Effective mass along ∇y from the ground state's density, in a base-centred orthorhombic lattice with space group Cmce

In the infinite continuum, H = −∇² + (∇²√ρ)/√ρ has ground state √ρ, where

ρ = 1 + 0.8 C₁ − 0.6 C₂
C₁ = cos x cos y cos z
C₂ = cos x sin y sin 2z

The coordinates are the phases of the reciprocal basis vectors, in which ∇² = ∂x² + 1.5∂y² + 2∂z². For small k along ∇y the lowest band is φ|k|². Bound φ = m/m*, which is also a mean-field condensate's superfluid fraction at this density.

Bounds are rounded outwards (lower ones down, upper ones up). Percentages come from the printed numbers.

For periodic u, the state √ρ exp(iκ(y + u)) has energy κ²J, where J = ⟨ρ|∇(y + u)|²⟩ is a mean over the cell. The best u is exact to order κ², so φ = min J/1.5. Subdividing the cell proves 0.13 ≤ ρ ≤ 1.87, so φ ≥ 0.13. By Cauchy–Schwarz, any conserved current also gives a lower bound. A uniform one gives φ ≥ 1/⟨1/ρ⟩ ≥ 0.81, and straight streamlines (Leggett) the mean of each line's harmonic mean, φ ≥ 0.85. At fixed y, ρ averages to 1, so no u(y) improves on φ ≤ 1.

Any u has a residual r = ∇·ρ∇(y + u), and correcting it would lower J by exactly ⟨r (−∇·ρ∇)⁻¹ r⟩. Replacing ρ there by its extremes puts the minimum between J − R/0.13 and J − R/1.87, where R = ⟨r (−∇²)⁻¹ r⟩. These 16 waves are needed, with −∇²f = tf:

wave | t | mean square
f₁ = cos x sin y cos z | 4.5 | 1/8
f₂ = cos x cos y sin 2z | 10.5 | 1/8
f₃ = sin z | 2 | 1/2
f₄ = cos 2x sin z | 6 | 1/4
f₅ = sin 2y | 6 | 1/2
f₆ = cos 2y sin z | 8 | 1/4
f₇ = cos 2x sin 2y | 10 | 1/4
f₈ = cos 2x cos 2y sin z | 12 | 1/8
f₉ = sin 2y cos 2z | 14 | 1/4
f₁₀ = cos 2x sin 2y cos 2z | 18 | 1/8
f₁₁ = sin 3z | 18 | 1/2
f₁₂ = cos 2x sin 3z | 22 | 1/4
f₁₃ = cos 2y sin 3z | 24 | 1/4
f₁₄ = cos 2x cos 2y sin 3z | 28 | 1/8
f₁₅ = sin 2y cos 4z | 38 | 1/4
f₁₆ = cos 2x sin 2y cos 4z | 42 | 1/8

∇y·∇C₁ = −1.5 f₁ and ∇y·∇C₂ = 1.5 f₂. So u = 0 has r = −1.2 f₁ − 0.9 f₂ and R = 1.2²×(1/8)/4.5 + 0.9²×(1/8)/10.5 ≈ 0.04964, giving 0.745 ≤ φ ≤ 0.983, which gains nothing from below. Next vary u in f₁ and f₂.

−∇·(C₁∇f₁) = (3/8) f₅ + (5/8) f₇ + (7/8) f₉ + (9/8) f₁₀
−∇·(C₂∇f₁) = −(1/4) f₃ − (1/8) f₆ − (3/8) f₈ + (3/4) f₁₁ + f₁₂ − (9/8) f₁₃ − (11/8) f₁₄
−∇·(C₁∇f₂) = (1/2) f₃ + (3/4) f₄ + (7/8) f₆ + (9/8) f₈ + (3/2) f₁₁ + (7/4) f₁₂ + (15/8) f₁₃ + (17/8) f₁₄
−∇·(C₂∇f₂) = (3/8) f₅ + (5/8) f₇ − (19/8) f₁₅ − (21/8) f₁₆

With coefficients c₁ and c₂, J = 1.5 + 0.3 c₁ + 0.225 c₂ + 0.5625 c₁² + 1.3125 c₂². Near its minimum, u = −0.27 f₁ − 0.09 f₂ has J ≈ 1.4504 and
r = 0.015 f₁ + 0.045 f₂ + 0.0765 f₃ + 0.054 f₄ + 0.06075 f₅ + 0.08325 f₆ + 0.10125 f₇ + 0.14175 f₈ + 0.189 f₉ + 0.243 f₁₀ − 0.0135 f₁₁ − 0.036 f₁₂ + 0.31725 f₁₃ + 0.37575 f₁₄ + 0.12825 f₁₅ + 0.14175 f₁₆.
Then R ≈ 0.00552 (its largest parts being 27% from f₃, 19% from f₁₃ and 12% from f₉), so 0.938 ≤ φ ≤ 0.965. The best u has the symmetry of ∇y·∇ρ, and all such waves up to a cutoff give:

symmetrized waves in u | J/1.5 ≤ | φ ≥ | φ ≤ | width/(1 − φ) | time
7 with t ≤ 10.5 | 0.966 | 0.947 | 0.965 | 47% | 10 ms
16 with t ≤ 20.5 | 0.965 | 0.952 | 0.964 | 32% | 0.8 ms
36 with t ≤ 34.5 | 0.9628 | 0.9595 | 0.9626 | 8.2% | 41 ms
81 with t ≤ 60 | 0.96229 | 0.96135 | 0.96222 | 2.3% | 2 ms
180 with t ≤ 106.5 | 0.96213 | 0.96198 | 0.96212 | 0.37% | 28 ms
400 with t ≤ 184.5 | 0.962092 | 0.962073 | 0.962091 | 0.047% | 0.1 s
522 with t ≤ 220.5 | 0.9620896 | 0.9620809 | 0.9620890 | 0.021% | 0.2 s

So 1.0394048 ≤ m*/m ≤ 1.0394137. Second order in ρ − 1 gives 1 − 0.04964/1.5, which is provably too high, by about 13% of 1 − φ. Along ∇x, φ lies in [0.9764, 0.9765], so that direction is lighter. Along ∇z, φ lies in [0.9207, 0.9209], so that direction is heavier.

Changing the modulation gives:

ρ | second order | certified φ
1 + 0.4 C₁ − 0.3 C₂ | 0.9917 | [0.9914, 0.9915]
1 − 0.6 C₂ | 0.9936 | [0.9934, 0.9935]
1 + 0.8 C₁ | 0.9733 | [0.9716, 0.9717]